Choosing N-representability conditions beyond P, Q and G: 8 electrons in 8 orbitals of methyl vinyl ketone with its C3–O bond stretched to 1.95 Å

Methyl vinyl ketone (C₄H₆O, SMILES C=CC(C)=O, with its heavy atoms numbered from the left), with its C3–O bond stretched from 1.21 to 1.95 Å. Its heavy atoms lie in the xy plane. Bond lengths in Å: C1–C2 1.33; C2–C3 1.48. We keep 8 electrons in 8 localized RHF/6-31G orbitals, and freeze the other 30. Filled in the mean field: 1 = σ(C2–C3), 2 = p(O), 3 = πz(C1–C2), 4 = σ(C3–O). Empty: 5 = σ*(C3–O), 6 = pz(C3), 7 = πz*(C1–C2), 8 = σ*(C2–C3).

H = Σ h_pq E_pq + ½ Σ (pq|rs)(E_pq E_rs − δ_qr E_ps), where E_pq = a_p†a_q + b_p†b_q, and a and b annihilate up and down electrons. Our bounds are for this finite model, defined by these rounded integrals, with h_pq = h_qp, (pq|rs) = (qp|rs) = (rs|pq) and all others zero. Repulsion integrals under 15 were replaced by their mean field. All energies are in millihartree.
h11 = −3498, h22 = −2763, h33 = −2481, h44 = −3199, h55 = −2826, h66 = −2769, h77 = −2044, h88 = −2508, h12 = 12, h14 = −145, h15 = −64, h18 = 97, h24 = −1, h28 = 29, h36 = −190, h37 = 283, h45 = −48, h48 = 109, h58 = 31, h67 = 13
(11|11) = 707, (11|22) = 217, (11|33) = 402, (11|44) = 395, (11|55) = 298, (11|66) = 486, (11|77) = 371, (11|88) = 646, (22|22) = 762, (22|33) = 174, (22|44) = 406, (22|55) = 623, (22|66) = 259, (22|77) = 165, (22|88) = 221, (33|33) = 429, (33|44) = 247, (33|55) = 203, (33|66) = 302, (33|77) = 444, (33|88) = 401, (44|44) = 593, (44|55) = 500, (44|66) = 478, (44|77) = 218, (44|88) = 410, (55|55) = 664, (55|66) = 354, (55|77) = 185, (55|88) = 305, (66|66) = 566, (66|77) = 265, (66|88) = 491, (77|77) = 509, (77|88) = 376, (88|88) = 642
(13|13) = 29, (14|14) = 17, (16|16) = 30, (17|17) = 20, (18|18) = 154, (25|25) = 31, (36|36) = 43, (37|37) = 127, (38|38) = 16, (45|45) = 146, (46|46) = 52, (48|48) = 24, (56|56) = 17, (68|68) = 32, (78|78) = 16
(11|14) = 26, (11|15) = −28, (11|36) = 27, (11|37) = −110, (11|45) = 99, (11|48) = −36, (11|67) = 29, (22|15) = 38, (22|18) = −27, (22|28) = −29, (22|36) = 23, (22|45) = −159, (33|18) = 65, (33|36) = −46, (33|37) = −27, (33|45) = 39, (33|48) = −19, (33|67) = 17, (44|15) = 16, (44|18) = −95, (44|36) = 68, (44|37) = −29, (44|45) = 73, (55|15) = 34, (55|18) = −58, (55|28) = −19, (55|36) = 43, (55|37) = −17, (55|45) = −106, (66|14) = 21, (66|18) = −102, (66|36) = 78, (66|37) = −53, (66|45) = 119, (77|18) = 79, (77|36) = −62, (77|37) = 26, (77|45) = 29, (77|48) = −18, (88|14) = 19, (88|15) = −25, (88|36) = 20, (88|37) = −107, (88|45) = 106, (88|48) = −25, (88|67) = 34
(13|17) = −22, (13|68) = −20, (13|78) = −17, (14|45) = 16, (14|48) = −17, (15|45) = −16, (16|46) = 22, (16|68) = −27, (17|78) = 16, (18|36) = −57, (18|37) = −35, (18|45) = −39, (18|58) = −15, (18|67) = 18, (24|25) = −17, (36|45) = 24, (37|67) = −38, (46|56) = 28, (46|68) = −20, (48|58) = 15

How cheaply can we bound the energy E of the lowest singlet to within 7? The variational 2-RDM (two-electron reduced density matrix) lower bound, or bootstrap, is a semidefinite program. Its unknowns are the one- and two-body moments (expectation values), and it minimizes ⟨H⟩ under conditions that the true state meets. The moments that it finds, the minimizer, need not be those of any state. They can be taken real, and averaged over spin rotations and the changes of orbitals' signs that leave H unchanged. We start with the sum rules ⟨N⟩ = 8, ⟨E_pq N⟩ = 8⟨E_pq⟩ and ⟨S²⟩ = 0, and with ⟨O†O⟩ ≥ 0 for every O that removes two electrons (the P condition), adds two (Q) or moves one (G). At each step we try further conditions, going on to larger ones, up to a limit, if none gains much. We shortlist them by their results, and from that list keep the cheapest that meets the target, or else the cheapest that gains at least half as much as the best.

For orbital 1, say, α1 = a1†a1, β1 = b1†b1, α1′ = 1 − α1, n1 = E11, m1 = 2 − n1, q1 = n1 − 1, S1 is its spin, and z1, s1 and d1 project on zero, single and double occupation. A configuration lists the number of electrons in each orbital. The upper bound comes from a truncated configuration-interaction (CI) trial state, here CISDT (up to three electrons moved from 21220100), at −14209.01. Its main configurations, with their weights rounded down, are 21220100 47.9%, 21211100 26.1%, 21220010 10.0%, 21211010 4.3%, 21120110 2.7%, 11221100 1.6%. We build several such states with the help of full CI, which is affordable here, and pick one with a small error. Full CI also guides the search, by showing how much is left to gain. Numbers are computed in floating point unless they are called proved. Proved bounds are rounded outwards. Unproved energies and gains can be off by 1 in their last digit, as we round them so that they add up. Working uses the printed numbers, an expectation value given without working uses the unrounded moments, and a 0 may be a small number rounded.

Step 1. P, Q and G give −14252.78, which leaves a gap of 43.77. We show a few of the moments, rounded, in units of 10⁻³. We mostly pick ones that differ a lot from the trial state's, or that a test below depends on.
moment | meaning | trial state | minimizer
m4 | holes in σ(C3–O) | 350 | 276
q2 | excess electrons in p(O) | 1 | 301
s2 | p(O) singly occupied | 999 | 685
m3n7 | holes in πz(C1–C2) times electrons in πz*(C1–C2) | 147 | 215
m3q6 | holes in πz(C1–C2) times excess electrons in pz(C3) | −7 | 20
E54² | a pair from σ(C3–O) to σ*(C3–O) | −131 | −308
E73² | a pair from πz(C1–C2) to πz*(C1–C2) | −250 | −336
Against the trial state, the minimizer changes the terms of H that move no electrons by −106.5. Among the others, it saves most on moving a pair from σ(C3–O) to σ*(C3–O) (−25.7), then a pair from πz(C1–C2) to πz*(C1–C2) (−10.9), then two electrons from σ(C2–C3) and πz(C1–C2) to pz(C3) and σ*(C2–C3) (−8.1).

Erdahl's T2 condition is ⟨O†O + OO†⟩ ≥ 0 for any sum O of products of a creator followed by two annihilators. The three-body terms cancel. The negative eigenvalues of the whole T2 matrix, over spin orbitals, add up to −4941 in those units, with most weight on products of the orbitals 2†37 (3%), 4†24 (2%), 5†45 (2%) and 3†36 (2%).

To find the numbered tests, we scan thousands of simple inequalities at the minimizer, and pick a few that it breaks, favouring short ones with a large estimated gain.

(1) X = q2 + n5 − m4, the electrons in p(O), σ(C3–O) and σ*(C3–O) less 3, takes integer values, so X² ≥ X.
⟨X⟩ = ⟨q2 + n5 − m4⟩ = 301 + 339 − 276 = 364
⟨X²⟩ = ⟨1 + m4 + n5 − s2 + 2 z4 + 2 d5 − 2 q2m4 + 2 q2n5 − 2 m4n5⟩ = 1000 + 276 + 339 − 685 + 2(37) + 2(77) − 2(1) + 2(−63) − 2(392) = 246
⟨½X(X − 1)⟩ = ½(246) − ½(364) = −59, which is impossible. The trial state gives 1.1.

(2) X = α6 + α7 − α3′ takes integer values, so X(X − 1) ≥ 0.
⟨½X(X − 1)⟩ = ⟨α3′ − α3′α6 − α3′α7 + α6α7⟩ = 67 − 51 − 54 + 18 = −20, which is impossible. The trial state gives 0.3.

T2′ extends T2 by letting each of its two squares add its own single annihilators, on any of the same orbitals, to O. Braces limit O to some orbitals. Three sets in braces give the orbitals for each of O's three factors. Doublet or quartet limits O to that spin. We can ask that a few orbitals have a positive reduced density matrix, with only the electron numbers and spins that the other orbitals can complete. Its higher moments are new unknowns, shared with any other condition on those orbitals. Occupation probabilities are only the diagonal of a density matrix: each pattern of up and down electrons on the orbitals gets a nonnegative probability. Three-positivity is ⟨O†O⟩ ≥ 0 for every O with terms of degree one and three, with the three-body moments as new unknowns.
A condition's cost is its number of Lagrange multipliers: one for an equation or inequality, and r(r + 1)/2 for each spin block with r rows, which makes 6304 for P, Q and G. Its least eigenvalue is that of its matrix at the current minimizer, in the moments' units, with a row for each distinct product of operators. Its gain is the rise in the bound when we add it and solve again. A density matrix has a row for each allowed state. Higher moments are chosen to make the least eigenvalue as large as possible, even where kept conditions share them.
To search for good orbitals for a type of condition, we estimate the gains of many choices, solve with up to three of the most promising, and list the best. Other candidates may just take the orbitals of a numbered test. In all we solve with 16 conditions, and list 10.
condition | cost | least eigenvalue | gain
(2) alone | 1 | – | 4.33
(1) alone | 1 | – | 5.81
(2) for every choice of orbitals | 56 | – | 4.68
density matrix of {2,4,5} | 105 | −2.5 | 13.89
occupation probabilities of {2,4,5,7} | 136 | −0.39 | 6.21
doublet T2 on {1,4,8}†{3,7}{3,6,7} | 300 | −25 | 3.56
quartet T2 on {2,4,5,7} | 300 | −28 | 3.72
T2′ on {2,4,5}†{1,4}{2,5} | 606 | −23 | 3.53
density matrix of {1,2,4,5} | 945 | −0.67 | 18.76
three-positivity on {2,4,5} | 1094 | −23 | 13.31
We keep the density matrix of {2,4,5}, and the gap falls to 29.88.

Step 2.
moment | meaning | trial state | minimizer
q2 | excess electrons in p(O) | 1 | 242
s2 | p(O) singly occupied | 999 | 741
z3 | πz(C1–C2) empty | 21 | 43
m3n7 | holes in πz(C1–C2) times electrons in πz*(C1–C2) | 147 | 197
E54² | a pair from σ(C3–O) to σ*(C3–O) | −131 | −213

T1 is like T2, but for products of three annihilators. The negative eigenvalues of T1 add up to −1009, led by 367 (8%), 245 (5%), 158 (4%) and 168 (4%). Those of T2 add up to −4078, led by 6†45 (2%), 5†45 (2%), 3†36 (2%) and 3†37 (2%).

(3) W = 2 S3·S6 − S3·S5 vanishes unless πz(C1–C2) has an unpaired electron. If only orbital 6 has one too, W ≥ −3/2, and if only 5 has, W ≥ −¼. If both have, W is ¼ in the quartet and −¼ ± ½√7 in the doublets. So, rounding down, W ≥ −(13/8) s3.
⟨(13/8) s3 + 2 S3·S6 − S3·S5⟩ = (13/8)(34) + 2(−38) − 13 ≈ −34, which is impossible. The trial state gives 26.6. Mixing in 34/60.6 ≈ 56% of the trial state would repair it, so alone it can close at most that much of the gap.

(4) This tests the spins and occupations of πz(C1–C2), pz(C3) and πz*(C1–C2) with the T1 operators u = a3b6a7 and v = b3a6a7, writing (u,v) for ⟨u†v + vu†⟩.
(u,u) = ⟨α3β6α7 + α3′β6′α7′⟩ = ⟨α3′ − α3′β6 − α3′α7 + β6α7⟩ = 60 − 16 − 51 + 21 = 14
(v,v) = ⟨β3α6α7 + β3′α6′α7′⟩ = ⟨β3′ − β3′α6 − β3′α7 + α6α7⟩ = 60 − 16 − 48 + 22 = 18
(u,v) = ⟨−a3†b6†b3a6⟩ = −25
For O = u + v, (O,O) = 14 + 18 + 2(−25) = −18, which is impossible. The trial state gives 1.1.

We solve with 16 conditions, and list 11.
condition | cost | least eigenvalue | gain
(3) alone | 1 | – | 0.25
T1 on {3}{6}{7} | 4 | −10 | 1.58
density matrix of {3,5,6} | 105 | −1.2 | 0.35
occupation probabilities of {1,3,6,7} | 136 | −0.16 | 1.58
(4) for every choice of orbitals | 168 | – | 0.99
quartet T2 on {3,4,6,7} | 300 | −16 | 2.67
density matrices of all pairs | 420 | −2.7 | 0.37
doublet T2 on {1,4,5,8}†{3,6,7}{3,6,7} | 666 | −19 | 3.89
quartet T2 on {2,3,6,7}†{3,5,6,7}{4,5,6,7} | 820 | −17 | 3.11
density matrix of {1,2,4,5} | 945 | −0.25 | 4.87
density matrix of {1,3,6,7} | 945 | −0.35 | 5.88
We keep doublet T2 on {1,4,5,8}†{3,6,7}{3,6,7}, and the gap falls to 25.99.

Step 3.
moment | meaning | trial state | minimizer
m4 | holes in σ(C3–O) | 350 | 287
n5 | electrons in σ*(C3–O) | 373 | 304
q2 | excess electrons in p(O) | 1 | 267
s2 | p(O) singly occupied | 999 | 715
E54² | a pair from σ(C3–O) to σ*(C3–O) | −131 | −218

The negative eigenvalues of T1 add up to −800, led by 245 (7%), 367 (7%), 158 (6%) and 168 (5%). Those of T2 add up to −3190, led by 6†45 (3%), 2†37 (2%), 5†45 (2%) and 7†27 (2%).

(5) This tests the amplitude for moving an electron from σ(C2–C3) to σ(C3–O) with the T1 operators u = a2a4a5 and v = a1a2a5.
(u,u) = ⟨α2α4α5 + α2′α4′α5′⟩ = ⟨α4′ − α2α4′ + α2α5 − α4′α5⟩ = 144 − 106 + 95 − 133 = 0
(v,v) = ⟨α1α2α5 + α1′α2′α5′⟩ = ⟨α1′ − α1′α2 − α1′α5 + α2α5⟩ = 26 − 12 − 21 + 95 = 88
(u,v) = ⟨a4†a1 − a4†a1α2 − a4†a1α5⟩ = 35 − 25 − 36 = −26
For O = 5u + v, (O,O) = 25(0) + 88 + 10(−26) = −172, which is impossible. The trial state gives 25.6.

We solve with 21 conditions, and list 12.
condition | cost | least eigenvalue | gain
T1 on {2}{5}{1,4} | 13 | −7.2 | 0.92
T2 on {2,7} | 39 | −5.0 | 0.06
density matrix of {3,6,7} | 105 | −0.95 | 2.24
occupation probabilities of {1,4,6,8} | 136 | 0.01 | 0.00
T2′ on {3,6,7}†{7}{3,6} | 192 | −8.3 | 0.77
T2 on {3,6,7}†{3,7}{6,7} | 276 | −9.7 | 1.15
density matrices of all pairs | 420 | −1.2 | 0.11
quartet T2 on {1,2,4,5}†{1,4,5,8}{2,4,5,8} | 820 | −9.8 | 3.11
density matrix of {1,3,6,7} | 945 | −0.24 | 3.13
density matrix of {1,4,5,6} | 945 | −0.69 | 4.94
T1 on {1,2,4,5,6,8} | 2695 | −17 | 5.56
quartet T2 on {2,3,4,6,7}†{2,4,5,6,7}{3,4,5,6,7} | 2850 | −24 | 1.99
We keep quartet T2 on {1,2,4,5}†{1,4,5,8}{2,4,5,8}, and the gap falls to 22.88.

Step 4. The unit is now 10⁻⁴.
moment | meaning | trial state | minimizer
d7 | πz*(C1–C2) doubly occupied | 300 | 371
n7 | electrons in πz*(C1–C2) | 2577 | 2431
q2 | excess electrons in p(O) | 5 | 2472
s2 | p(O) singly occupied | 9987 | 7379
E54² | a pair from σ(C3–O) to σ*(C3–O) | −1314 | −2071
Against the trial state, the minimizer changes the terms of H that move no electrons by −59.9. Among the others, it saves most on moving a pair from σ(C3–O) to σ*(C3–O) (−11.0), then a pair from πz(C1–C2) to πz*(C1–C2) (−6.7), then a pair from σ(C2–C3) to σ*(C2–C3) (−6.7).

The negative eigenvalues of T1 add up to −6050, led by 367 (8%), 245 (6%), 237 (6%) and 168 (4%). Those of T2 add up to −22634, led by 6†45 (4%), 2†37 (2%), 7†27 (2%) and 7†67 (2%).

(6) X = α2 + α7 − β7 takes integer values, so X(X − 1) ≥ 0.
⟨½X(X − 1)⟩ = ⟨β7 + α2α7 − α2β7 − α7β7⟩ = 1216 + 216 − 1113 − 371 = −52, which is impossible. The trial state gives 48. So alone it can close at most 52/100 ≈ 52% of the gap.

We solve with 17 conditions, and list 11.
condition | cost | least eigenvalue | gain
(6) alone | 1 | – | 0.06
(6) for every choice of orbitals | 56 | – | 0.10
density matrix of {1,4,5,6} | 945 | −5.6 | 3.12
three-positivity on {3,6,7} | 1094 | −94 | 1.45
T1 on {1,2,4,5,6,8} | 2695 | −113 | 3.01
T2′ on {3,6,7,8}†{3,6,7}{2,3,6,7} | 2785 | −97 | 0.80
doublet T2 on {2,3,5,6,7}†{3,6,7}{2,3,6,7} | 2850 | −101 | 0.64
T1 on {1,2,4,5,6,7,8} | 6958 | −212 | 4.67
T2′ on {3,5,6,7,8}†{3,7}{2,3,4,6,8} | 7030 | −134 | 1.38
all of T1 | 15792 | −242 | 8.22
T2′ on {1,2,4,5,6,7}†{2,5,6,7}{3,4,6,7} | 19734 | −266 | 1.77
We keep T1 on {1,2,4,5,6,7,8}, and the gap falls to 18.21.

Step 5.
moment | meaning | trial state | minimizer
q2 | excess electrons in p(O) | 5 | 1971
s2 | p(O) singly occupied | 9987 | 7940
m1n8 | holes in σ(C2–C3) times electrons in σ*(C2–C3) | 239 | 373
m3n8 | holes in πz(C1–C2) times electrons in σ*(C2–C3) | 49 | 221
E54² | a pair from σ(C3–O) to σ*(C3–O) | −1314 | −1928

The negative eigenvalues of T1 add up to −2914, led by 367 (11%), 138 (7%), 456 (7%) and 245 (7%). Those of T2 add up to −9941, led by 6†37 (4%), 5†37 (3%), 7†37 (3%) and 7†67 (2%).

(7) This tests the spins and occupations of σ(C2–C3), πz(C1–C2) and σ*(C2–C3) with the T1 operators u = a1b3a8, v = a1a3b8 and w = a1b7a8.
(u,u) = ⟨α1β3α8 + α1′β3′α8′⟩ = ⟨α8 + α1′β3′ − α1′α8 − β3′α8⟩ = 123 + 39 − 114 − 64 = −16, which is already impossible
(v,v) = ⟨α1α3β8 + α1′α3′β8′⟩ = ⟨β8 + α1′α3′ − α1′β8 − α3′β8⟩ = 123 + 37 − 72 − 64 = 24
(w,w) = ⟨α1β7α8 + α1′β7′α8′⟩ = ⟨α1′ − α1′β7 − α1′α8 + β7α8⟩ = 252 − 78 − 114 + 39 = 99
(u,v) = ⟨−a3†b8†b3a8⟩ = 17
(u,w) = ⟨−b7†b3α1′ + b7†b3α8⟩ = −(−17) + 3 = 20
(v,w) = ⟨−a8†b7†b8a3⟩ = 2
For O = 4u − v − w, (O,O) = 16(−16) + 24 + 99 − 8(17) − 8(20) + 2(2) = −425, which is impossible. The trial state gives 333.

We solve with 12 conditions, and list 9.
condition | cost | least eigenvalue | gain
occupation probabilities of {3,4,6,7} | 136 | −0.06 | 0.00
density matrix of {1,3,7,8} | 945 | −0.67 | 0.54
quartet T2 on {1,3,4,6,7,8} | 4095 | −79 | 1.90
three-positivity on {3,4,6,7} | 5732 | −100 | 2.02
T2 on {3,4,6,7,8} | 9150 | −72 | 1.24
all of T1 | 15792 | −124 | 3.55
quartet T2 | 25200 | −154 | 3.16
T2′ on {1,3,4,6,7,8} | 30201 | −214 | 5.75
T2′ on {1,3,4,5,6,7,8}†{3,4,6,7}{1,3,4,6,8} | 31647 | −228 | 5.07
We keep all of T1, and the gap falls to 14.66.

Step 6.
moment | meaning | trial state | minimizer
q2 | excess electrons in p(O) | 5 | 1594
s2 | p(O) singly occupied | 9987 | 8344
s6 | pz(C3) singly occupied | 8361 | 6959
E54² | a pair from σ(C3–O) to σ*(C3–O) | −1314 | −1866
E73² | a pair from πz(C1–C2) to πz*(C1–C2) | −2500 | −2918

The negative eigenvalues of T2 add up to −2268, led by 7†37 (4%), 7†67 (4%), 6†37 (4%) and 2†26 (3%).

We solve with 7 conditions, and list 5.
condition | cost | least eigenvalue | gain
occupation probabilities of {3,4,6,7} | 136 | 0.02 | 0.00
density matrix of {3,4,6,7} | 945 | −1.1 | 1.24
three-positivity on {3,4,5,6,7} | 21330 | −76 | 2.61
T2′ on {1,3,4,6,7,8} | 30201 | −130 | 2.86
T2′ on {1,3,4,5,6,7,8}†{3,4,5,6,7,8}{3,4,5,6,7,8} | 41076 | −122 | 4.77
We keep three-positivity on {3,4,5,6,7}, and the gap falls to 12.05.

Step 7.
moment | meaning | trial state | minimizer
q2 | excess electrons in p(O) | 5 | 1353
s2 | p(O) singly occupied | 9987 | 8590
s6 | pz(C3) singly occupied | 8361 | 7131
E54² | a pair from σ(C3–O) to σ*(C3–O) | −1314 | −1783
E81² | a pair from σ(C2–C3) to σ*(C2–C3) | −1192 | −1472
Against the trial state, the minimizer changes the terms of H that move no electrons by −31.6. Among the others, it saves most on moving a pair from σ(C3–O) to σ*(C3–O) (−6.8), then a pair from σ(C2–C3) to σ*(C2–C3) (−4.3), then two electrons from σ(C2–C3) and πz(C1–C2) to pz(C3) and σ*(C2–C3) (−3.2).

The negative eigenvalues of T2 add up to −1414, led by 6†18 (5%), 5†18 (4%), 8†68 (3%) and 8†18 (3%).

condition | cost | least eigenvalue | gain
T2′ on {1,2,4,5,8}†{1,2,4,5}{2,4,5,8} | 9150 | −63 | 0.95
three-positivity on {1,2,4,5,8} | 21330 | −42 | 2.35
quartet T2 | 25200 | −18 | 0.52
T2′ on {1,3,4,5,6,7,8}†{3,4,5,6,7,8}{3,4,5,6,7,8} | 41076 | −58 | 2.33
We keep three-positivity on {1,2,4,5,8}, and the gap falls to 9.70.

Step 8.
moment | meaning | trial state | minimizer
q2 | excess electrons in p(O) | 5 | 957
s2 | p(O) singly occupied | 9987 | 9000
s6 | pz(C3) singly occupied | 8361 | 7463
E54² | a pair from σ(C3–O) to σ*(C3–O) | −1314 | −1651
E81² | a pair from σ(C2–C3) to σ*(C2–C3) | −1192 | −1432

The negative eigenvalues of T2 add up to −904, led by 6†18 (9%), 8†68 (4%), 1†16 (4%) and 4†18 (3%).

We solve with 4 conditions, and list 3.
condition | cost | least eigenvalue | gain
density matrix of {1,4,6,8} | 945 | −0.33 | 0.82
T2′ on {1,3,4,6,7,8}†{1,3,6,7}{1,3,6,7,8} | 14076 | −16 | 0.42
quartet T2 | 25200 | −15 | 0.42
We keep the density matrix of {1,4,6,8}, and the gap falls to 8.88.

We stop here, at our limit of eight steps.

These eight additions cost 67946, and fall short of the target. Leaving out each addition in turn would lose 0.19, 0.00, 0.00, 0.00, 1.25, 2.75, 2.66 and 0.82. For comparison, P, Q and G would leave 20.08 with all of T1 at a cost of 15792, or 11.58 with all of T2′ at a cost of 164856.

For the conditions that we kept, the Lagrange multipliers write H as a constant plus terms with nonnegative expectation values (a sum-of-squares certificate, too long to print). Rounding them and the trial state, checking in exact arithmetic and rounding the result outwards proves −14217.89 ≤ E ≤ −14209.01.
Evaluating the certificate in the trial state shows where the remaining gap is, rounded so as to add up: 0.50 in P, 0.21 in Q, 3.40 in G, 0.06 in the density matrix of {2,4,5}, 0.08 in doublet T2 on {1,4,5,8}†{3,6,7}{3,6,7}, 1.49 in all of T1, 1.58 in three-positivity on {3,4,5,6,7}, 1.06 in three-positivity on {1,2,4,5,8} and 0.50 in the density matrix of {1,4,6,8}. The other conditions have under 0.01 each. Full CI gives −14211.80, so 2.79 of the gap is the trial state's own error.